Bottom of the lowest band, from local energies, in a hexagonal lattice with plane group p31m

A particle in the infinite continuum has H = −∇² + V, where

V = −0.8 C₁ + 0.8 C₂ − C₃
C₁ = cos x + cos y + cos(x − y)
C₂ = cos(2x − y) + cos(x − 2y) + cos(x + y)
C₃ = sin(2x − y) − sin(x − 2y) − sin(x + y)

The coordinates are the phases bᵢ·r of the cell's reciprocal basis, so ∇² = ∂x² + ∂x∂y + ∂y², with energies in units of ħ²b₁²/2m. Reciprocal vectors G = (h, j) have integer entries, and |G|² = h² + hj + j². Bound the least energy E₀, which is measured from V's mean.

Bounds are rounded outwards (lower ones down, upper ones up). Percentages come from the printed numbers.

Term by term V ≥ −(0.8×3 + 0.8×3 + 1×3) = −7.8, and subdividing the cell proves V ≥ v = −3.94. To improve on E₀ ≥ −3.94, write H = (∇ + ∇S)†·(∇ + ∇S) + ε, with S real and periodic. Here ε = V + ∇²S − |∇S|² is the local energy of exp(−S). The first term is nonnegative and annihilates exp(−S), so min ε ≤ E₀ ≤ max ε (Barta).

Build S from C₁, C₂ and C₃. Each symmetrized wave C below has −∇²C = tC, so its coefficient in ∇Cᵢ·∇Cⱼ is that in CᵢCⱼ times (tᵢ + tⱼ − t)/2.

wave | t | size at most
C₁ | 1 | 3
C₂ | 3 | 3
C₃ | 3 | 3
C₄ = cos 2x + cos 2y + cos(2x − 2y) | 4 | 3
C₅ = cos(3x − 2y) + cos(3x − y) + cos(2x − 3y) + cos(2x + y) + cos(x − 3y) + cos(x + 2y) | 7 | 6
C₆ = sin(3x − 2y) + sin(3x − y) − sin(2x − 3y) − sin(2x + y) − sin(x − 3y) − sin(x + 2y) | 7 | 6
C₇ = cos 3x + cos 3y + cos(3x − 3y) | 9 | 3
C₈ = cos(4x − 2y) + cos(2x − 4y) + cos(2x + 2y) | 12 | 3
C₉ = sin(4x − 2y) − sin(2x − 4y) − sin(2x + 2y) | 12 | 3

C₁² = 3/2 + C₁ + C₂ + (1/2) C₄, so |∇C₁|² = 3/2 + (1/2) C₁ − (1/2) C₂ − (1/2) C₄
C₁C₂ = C₁ + C₄ + (1/2) C₅, so ∇C₁·∇C₂ = (3/2) C₁ − (3/4) C₅
C₁C₃ = (1/2) C₆, so ∇C₁·∇C₃ = −(3/4) C₆
C₂² = 3/2 + C₂ + C₇ + (1/2) C₈, so |∇C₂|² = 9/2 + (3/2) C₂ − (3/2) C₇ − (3/2) C₈
C₂C₃ = −C₃ + (1/2) C₉, so ∇C₂·∇C₃ = −(3/2) C₃ − (3/2) C₉
C₃² = 3/2 − C₂ + C₇ − (1/2) C₈, so |∇C₃|² = 9/2 − (3/2) C₂ − (3/2) C₇ + (3/2) C₈

For S = s₁C₁ + s₂C₂ + s₃C₃, ε has mean −1.5 s₁² − 4.5 s₂² − 4.5 s₃², and its terms include C₁ times −0.8 − s₁ − 0.5 s₁² − 3 s₁s₂, C₂ times 0.8 − 3 s₂ + 0.5 s₁² − 1.5 s₂² + 1.5 s₃² and C₃ times −1 − 3 s₃ + 3 s₂s₃.

The coefficients −0.8, 4/15 and −1/3 would make ∇²S cancel V. Tuned for a term-by-term estimate, S = −0.1 C₁ + 0.25 C₂ − 0.2 C₃ gives
ε = −0.47625 − 0.63 C₁ + 0.02125 C₂ − 0.55 C₃ + 0.005 C₄ − 0.0375 C₅ + 0.03 C₆ + 0.15375 C₇ + 0.03375 C₈ − 0.15 C₉.
The waves add up to at most 5.037 in size, so E₀ ≥ −5.52, which is no better than v.

Tuned for the true minimum, S = −0.25 C₁ + 0.18 C₂ − 0.24 C₃ gives
ε = −0.49875 − 0.44625 C₁ + 0.32905 C₂ − 0.4096 C₃ + 0.03125 C₄ − 0.0675 C₅ + 0.09 C₆ + 0.135 C₇ − 0.0378 C₈ − 0.1296 C₉.
Subdivision proves −1.62 ≤ ε ≤ 1.7 everywhere.

Since min ε is concave in S, it can be maximized numerically, and then proved by subdivision. The listed waves join S in order of their terms' sizes in the last ε above. The shortfall is measured from the upper end of −1.22016 ≤ E₀ ≤ −1.22015, which Ritz's method and a Schur complement give in 499 fully symmetric functions (the ground state is positive, so it has that symmetry).

waves in S | rounded coefficients of C₁, C₂, C₃ | E₀ ≥ | relative shortfall | time
C₁, C₂ and C₃ | −0.25, 0.18, −0.24 | −1.610 | 32% | 33 ms
+ C₅, C₆ | −0.27, 0.19, −0.24 | −1.580 | 29% | 22 ms
+ C₄, C₇, C₈, C₉ | −0.34, 0.23, −0.30 | −1.332 | 9.2% | 83 ms
+ 9 more from the previous row's ε | −0.37, 0.25, −0.34 | −1.257 | 3.0% | 0.5 s
+ 18 more from the previous row's ε | −0.39, 0.26, −0.35 | −1.2291 | 0.73% | 3.0 s

Add one wave to C₁, C₂ and C₃ and optimize again. C₄ with a rounded coefficient of 0.019 gives E₀ ≥ −1.541 (removing 18% of the shortfall), C₅ with −0.0050 gives −1.580 (7.7%), C₆ with −0.0045 gives −1.591 (4.9%), C₇ with 0.018 gives −1.472 (35%), C₈ with −0.010 gives −1.545 (17%) and C₉ with −0.014 gives −1.500 (28%).

Second-order perturbation theory gives −0.8²×(3/2)/1 − 0.8²×(3/2)/3 − 1²×(3/2)/3 ≈ −1.780, which is provably too low, by about 46% of |E₀|.